Four strictly correlated electrons in a row of two Gaussian dots

On a continuous line, the density ρ is a sum of normalized peaks, with weights 2.5 for exp(−0.5x²) and 1.5 for exp(−2(x − 3)²). Pairs at distance d repel with w = 1/d. V is the least mean repulsion of any plan, a joint distribution of the four positions with density ρ.

Bounds on the repulsion are rounded outwards (lower ones down, upper ones up), but the terms of a sum to the nearest. Gaps come from the printed numbers.

Let N(x) be the mean number to the left of x. For falling, convex w, Seidl's plan is optimal (Colombo, De Pascale and Di Marino): draw t uniformly from (0, 1), and put the electrons where N(x) = t, t + 1, t + 2 and t + 3. It keeps the count in every interval as steady as whole numbers allow. Here the electrons' territories meet at x = −0.25, 0.84 and 2.79.

To bound its energy, cut t into K equal slices. Since w is convex, a pair's mean repulsion in a slice is at least w at its mean distance (Jensen), and at most the chord of w there, drawn across all distances that the positions' ranges allow (w at the least, if they are unbounded). For K = 5, with the chords from unrounded positions:
t | ranges of the positions | mean positions | repulsion ≥ | ≤
0 to 0.2 | −∞ to −1.41, −0.25 to −0.05, 0.84 to 1.17, 2.79 to 2.96 | −1.86, −0.15, 1.00, 2.88 | 0.585 + 0.350 + 0.211 + 0.870 + 0.330 + 0.532 ≥ 2.87 | 3.35
0.2 to 0.4 | −1.41 to −0.99, −0.05 to 0.15, 1.17 to 1.72, 2.96 to 3.13 | −1.18, 0.05, 1.42, 3.04 | 0.813 + 0.385 + 0.237 + 0.730 + 0.334 + 0.617 ≥ 3.11 | 3.27
0.4 to 0.6 | −0.99 to −0.71, 0.15 to 0.36, 1.72 to 2.31, 3.13 to 3.31 | −0.84, 0.25, 2.05, 3.22 | 0.917 + 0.346 + 0.246 + 0.556 + 0.337 + 0.855 ≥ 3.25 | 3.45
0.6 to 0.8 | −0.71 to −0.47, 0.36 to 0.58, 2.31 to 2.59, 3.31 to 3.56 | −0.58, 0.47, 2.46, 3.43 | 0.952 + 0.329 + 0.249 + 0.503 + 0.338 + 1.031 ≥ 3.40 | 3.55
0.8 to 1 | −0.47 to −0.25, 0.58 to 0.84, 2.59 to 2.79, 3.56 to ∞ | −0.36, 0.71, 2.70, 3.81 | 0.935 + 0.327 + 0.240 + 0.503 + 0.323 + 0.901 ≥ 3.22 | 3.77

Averaging over the slices, with the last upper bound standing for V in gap/V:
K | V ≥ | V ≤ | gap/V | time
1 | 3.06 | no bound | – | 0.01 s
2 | 3.14 | 5.10 | 61% | 0.01 s
5 | 3.170 | 3.478 | 9.7% | 0.02 s
20 | 3.1870 | 3.2131 | 0.82% | 0.09 s
100 | 3.18844 | 3.19066 | 0.070% | 0.5 s
500 | 3.188570 | 3.188824 | 0.0080% | 2 s

The dual certificate is the Kantorovich potential u, whose slope at x is the leftward force from the other electrons when one is at x. With u(−∞) = 0, uncertified and from unrounded positions:
x | ρ | N(x) | the others | u′ | u
−2.5 | 0.044 | 0.016 | −0.2, 0.9, 2.8 | 0.32 | 0.93
−2 | 0.13 | 0.057 | −0.2, 0.9, 2.8 | 0.47 | 1.13
−1.5 | 0.32 | 0.167 | −0.1, 1.1, 2.9 | 0.70 | 1.41
−1 | 0.60 | 0.397 | 0.1, 1.7, 3.1 | 0.95 | 1.83
−0.5 | 0.88 | 0.771 | 0.5, 2.6, 3.5 | 1.08 | 2.34
0 | 1.0 | 1.250 | −1.3, 1.3, 3.0 | 0.11 | 2.71
0.5 | 0.88 | 1.729 | −0.5, 2.5, 3.5 | −0.55 | 2.54
1 | 0.61 | 2.103 | −1.7, −0.1, 2.9 | −0.61 | 2.26
1.5 | 0.34 | 2.335 | −1.1, 0.1, 3.1 | −0.24 | 2.04
2 | 0.30 | 2.477 | −0.9, 0.2, 3.2 | 0.26 | 2.04
2.5 | 0.77 | 2.722 | −0.6, 0.5, 3.4 | 0.75 | 2.31
3 | 1.2 | 3.247 | −1.3, 0.0, 1.3 | −0.50 | 2.39
3.5 | 0.73 | 3.761 | −0.5, 0.5, 2.5 | −1.28 | 1.90
4 | 0.16 | 3.966 | −0.3, 0.8, 2.8 | −0.80 | 1.37

Moving the peaks, with their shapes fixed (K = 200):
centres | V ≥ | V ≤
0, 1.5 | 4.8436 | 4.8450
0, 2.25 | 3.77512 | 3.77606
0, 4.5 | 2.68136 | 2.68220
0, 6 | 2.46211 | 2.46308